Closed-form bounds for a C₁₂H₁₂ hydrocarbon with one hexagon in the Hubbard model

The molecule is C₁₂H₁₂, with the SMILES C=CC(=C)C=C1C=CC(=C)C=C1. Its 12 carbons, numbered in that order, have one π orbital each, and the 12 bonds are 1–2–3–4, 5–6–7–8–9–10, 11–12, 3–5, 6–12 and 9–11. The Hamiltonian is H = −t Σ hᵢⱼ + U Σ nᵢ↑nᵢ↓, where hᵢⱼ = Σσ (c†ᵢσ cⱼσ + h.c.) hops along a bond. Here t = 1 and U = 3, so energies are in units of t.

We bracket E₀, the lowest energy of this finite lattice model with 12 π electrons, from the bond graph and its spectrum. Working figures are rounded, while bounds come from interval arithmetic.

Bounds are rounded outwards (lower ones down, upper ones up), and working figures to the nearest. Gaps and percentages come from the printed bounds, and a percentage after “at least” is rounded down.

The graph is bipartite, with the six atoms 1, 3, 6, 8, 10 and 11 on one sublattice and six on the other, so by Lieb's theorem the ground state has spin 0. Its adjacency matrix A has no zero eigenvalues, and the eigenvalues are ±x, where y = x² solves y⁶ − 12y⁵ + 51y⁴ − 94y³ + 75y² − 22y + 1 = 0. So x = 2.2271, 1.8769, 1.3863, 1, 0.7351 and 0.2348. Dropping the repulsion gives E₀ ≥ −2Σx ≥ −14.921.

Langer and Mattis's bound splits H − 9 by spin, into two copies of Tσ + 0.75Σsᵢ(nᵢσ − ½), where Tσ is one spin's hopping and sᵢ = 2nᵢ,−σ − 1 = ±1 is conserved. With s the diagonal matrix of those signs, each is at least −½tr√(A² + 0.5625 − 0.75(As + sA)). Changing sign on one sublattice reverses only the last term, so by concavity it can be dropped:
E₀ ≥ 9 − tr√(A² + 0.5625) ≈ 9 − 2(2.3500 + 2.0212 + 1.5762 + 1.2500 + 1.0502 + 0.7859) = −9.0670, and the certified bound is E₀ ≥ −9.067.

Counting closed walks avoids the eigenvalues. From tr A² = 24, Jensen's inequality gives E₀ ≥ 9 − 12√(2 + 0.5625) ≥ −10.210. The graph has 12 bonds, 15 two-bond paths, 16 three-bond paths, three three-armed stars and one 6-cycle, so tr A⁴ = 2×12 + 4×15 = 84 and tr A⁶ = 2×12 + 12×15 + 6×16 + 12×3 + 12×1 = 348. The Gauss rule with these moments of y = x² has nodes at the roots of y² − 5y + 3, 0.697 and 4.303, with weights 7.664 and 4.336. It can only overestimate √(y + 0.5625), whose fourth derivative is negative, so E₀ ≥ −9.166, which recovers 91% of the 1.143 that Jensen lost.

For upper bounds, let the two spins fill the negative levels of −A with opposite staggered potentials ±Δ. At Δ = 1, with ω = √(x² + Δ²), each eigenvalue ±x contributes −x²/ω to the hopping energy and Δ/ω to the total staggered moment.

x | eigenvalues | ω | x²/ω | Δ/ω
2.2271 | 2 | 2.4413 | 2.0317 | 0.4096
1.8769 | 2 | 2.1267 | 1.6564 | 0.4702
1.3863 | 2 | 1.7093 | 1.1243 | 0.5850
1.0000 | 2 | 1.4142 | 0.7071 | 0.7071
0.7351 | 2 | 1.2411 | 0.4354 | 0.8057
0.2348 | 2 | 1.0272 | 0.0537 | 0.9735

The hopping energy is −12.0172, and the moment per atom is m = 0.65852. Each atom's double occupancy is (1 − mᵢ²)/4, and uneven moments only lower the total, so this spin-density wave's repulsion is at most 9(1 − m²) ≈ 5.0972, and E₀ ≤ −6.920. A self-consistent unrestricted determinant reaches −7.012, with |n↑ − n↓| = 0.82 (10), 0.81 (4), 0.77 (1), 0.67 (5), 0.63 (2), 0.60 (7, 8, 11, 12), 0.51 (3) and 0.48 (6, 9) on the atoms in brackets.

The free determinant Φ can also be mixed with Σ(nᵢ↑ − ½)(nᵢ↓ − ½)Φ. Φ's bond orders pᵢⱼ = (sign A)ᵢⱼ are 0.915 (1–2), 0.398 (2–3), 0.767 (3–4), 0.489 (3–5), 0.658 (5–6), 0.483 (6–7), 0.800 (7–8), 0.463 (8–9) and 0.741 (9–10) up to symmetry. Before rounding, they have Σp⁴ = 2.7365 over all pairs and Σp³ = 3.5377 over bonds. By Wick's theorem the new state has norm² v = (12 + 2×2.7365)/16 = 1.0921, and lies (14.9204 + 2×3.5377)/(4v) = 5.0352 above Φ. This two-state mixture has about −5.9204 + 2.5176 − √(2.5176² + 9v), and gives E₀ ≤ −7.423.

A product of singlets puts the six-electron ground state on the hexagon {6, 7, 8, 9, 11, 12} (at most −4.4333) and the two-electron one on 1–2 and 3–5 (1.5 − √6.25 = −1.0000 each), and leaves one electron on each of atoms 4 and 10. The other four bonds average to zero, so E₀ ≤ −6.433.

With the two-state mixture, −9.067 ≤ E₀ ≤ −7.423, a gap of 22% of that state's binding energy from separate atoms. A Lanczos vector over 853,776 determinants reaches −8.199, so at least 47% of that gap is on the upper side. Redoing the closed-form constructions at other U, with Δ retuned (to 0, the free determinant, for U ≤ 1), gives:

U | E₀ ≥ | ≤ spin-density wave | ≤ two-state mixture | ≤ product of singlets | gap to the best of these
0.5 | −13.546 | −13.420 | −13.473 | −10.806 | 0.54%
1 | −12.387 | −11.920 | −12.128 | −9.724 | 2.1%
2 | −10.517 | −9.044 | −9.674 | −7.881 | 8.7%
4 | −7.920 | −5.502 | −5.282 | −5.325 | 44%
8 | −5.101 | −2.931 | 2.867 | −2.992 | 70%
16 | −2.855 | −1.491 | 18.689 | −1.552 | 84%